Building the Kantorovich potential of three electrons on 7 sites of a square lattice

A finite lattice model has three electrons, at most two per site. The sites are A (1,0), B (2,0), C (0,1), D (1,1), E (2,1), F (0,2), G (1,2):

    A B
  C D E
  F G

The screened pair energy 120 exp(−r/2)/r is rounded to w = 73, 42, 22, 18, 10 at squared distances r² = 1, 2, 4, 5, 8. A pair on one site has w = 220. The mean occupations are ρ = A 0.3, B 0.3, C 0.5, D 0.25, E 0.55, F 0.55, G 0.55. A plan is a mixture of configurations (lists of occupied sites) with these means, and V is the least mean repulsion of any plan. No quantum state with these occupations has less.

The pair energies are
    A   B   C   D   E   F   G
A 220  73  42  73  42  18  22
B     220  18  42  73  10  18
C         220  73  22  73  42
D             220  73  42  73
E                 220  18  42
F                     220  73
G                         220

Given any potential u on the sites, call a configuration's repulsion minus its sum of u its net energy. If c is the lowest of the 77 net energies, averaging gives V ≥ c + Σ u_i ρ_i. Start from the Hartree potential Σ_j w_ij ρ_j, rounded: u = A 172, B 163, C 222, D 229, E 218, F 226, G 236. The lowest is CEG, with c = 106 − 222 − 218 − 236 = −570, so V ≥ −570 + 642.75 = 72.75.

If every lowest configuration has at most k electrons in a set S, but ρ(S) > k, raising u on S by δ gains δ(ρ(S) − k), until a fuller configuration ties. Each step scans many sets for an S with a large gain. It lists the configurations that are lowest, then one that ties with them soonest and its present net energy. A site written twice counts double, and is raised by 2δ.
1. S = ABDFG has ρ = 1.95 but gets 1 from CEG. BDF has 3 there, at 94 − 163 − 229 − 226 = −524, so δ = 46/2 = 23. Now u = (195, 186, 222, 252, 218, 249, 259), c = −593, V ≥ 94.6.
2. S = ABCEF has ρ = 2.2 but gets 2 from BDF, BFG, CEG, EFG. AEF has 3 there, at 78 − 195 − 218 − 249 = −584, so δ = 9. Now u = (204, 195, 231, 252, 227, 258, 259), c = −611, V ≥ 96.4.
3. S = ACD has ρ = 1.05 but gets at most 1 from AEF, BDF, BFG, CEG, EFG. ACG has 2 there, at 106 − 204 − 231 − 259 = −588, so δ = 23. Now u = (227, 195, 254, 275, 227, 258, 259), c = −634, V ≥ 97.55.
4. S = CF has ρ = 1.05 but gets 1 from ACG, AEF, BDF, CEG. CEF has 2 there, at 113 − 254 − 227 − 258 = −626, so δ = 8. Now u = (227, 195, 262, 275, 227, 266, 259), c = −642, V ≥ 97.95.
5. S = FG has ρ = 1.1 but gets 1 from ACG, AEF, BDF, CEF, CEG. AFG has 2 there, at 113 − 227 − 266 − 259 = −639, so δ = 3. Now u = (227, 195, 262, 275, 227, 269, 262), c = −645, V ≥ 98.25.
6. S = ABBCEFG has ρ = 3.05 but gets 3 from ACG, AEF, AFG, BDF, CEF, CEG. BCG has 4 there, at 78 − 195 − 262 − 262 = −641, so δ = 4. Now u = (231, 203, 266, 275, 231, 273, 266), c = −657, V ≥ 98.45.

The lowest configurations can now be mixed into ρ, and such a plan attains the bound:
probability | configuration | repulsion | sum of u
0.35 | CEG | 22 + 42 + 42 = 106 | 763
0.25 | BDF | 42 + 10 + 42 = 94 | 751
0.15 | AEF | 42 + 18 + 18 = 78 | 735
0.1 | AFG | 18 + 22 + 73 = 113 | 770
0.05 | ACG | 42 + 22 + 42 = 106 | 763
0.05 | BCG | 18 + 18 + 42 = 78 | 735
0.05 | CEF | 22 + 73 + 18 = 113 | 770
Hence V = 0.35·106 + 0.25·94 + 0.15·78 + 0.1·113 + 0.05·106 + 0.05·78 + 0.05·113 = 98.45, which is 222.82 below the mean field, ½Σ_ij w_ij ρ_i ρ_j ≈ 321.27. Relative to that 222.82, the gap was 12% initially, 1.7% after step 1, 0.40% after step 3 and 0.090% after step 5.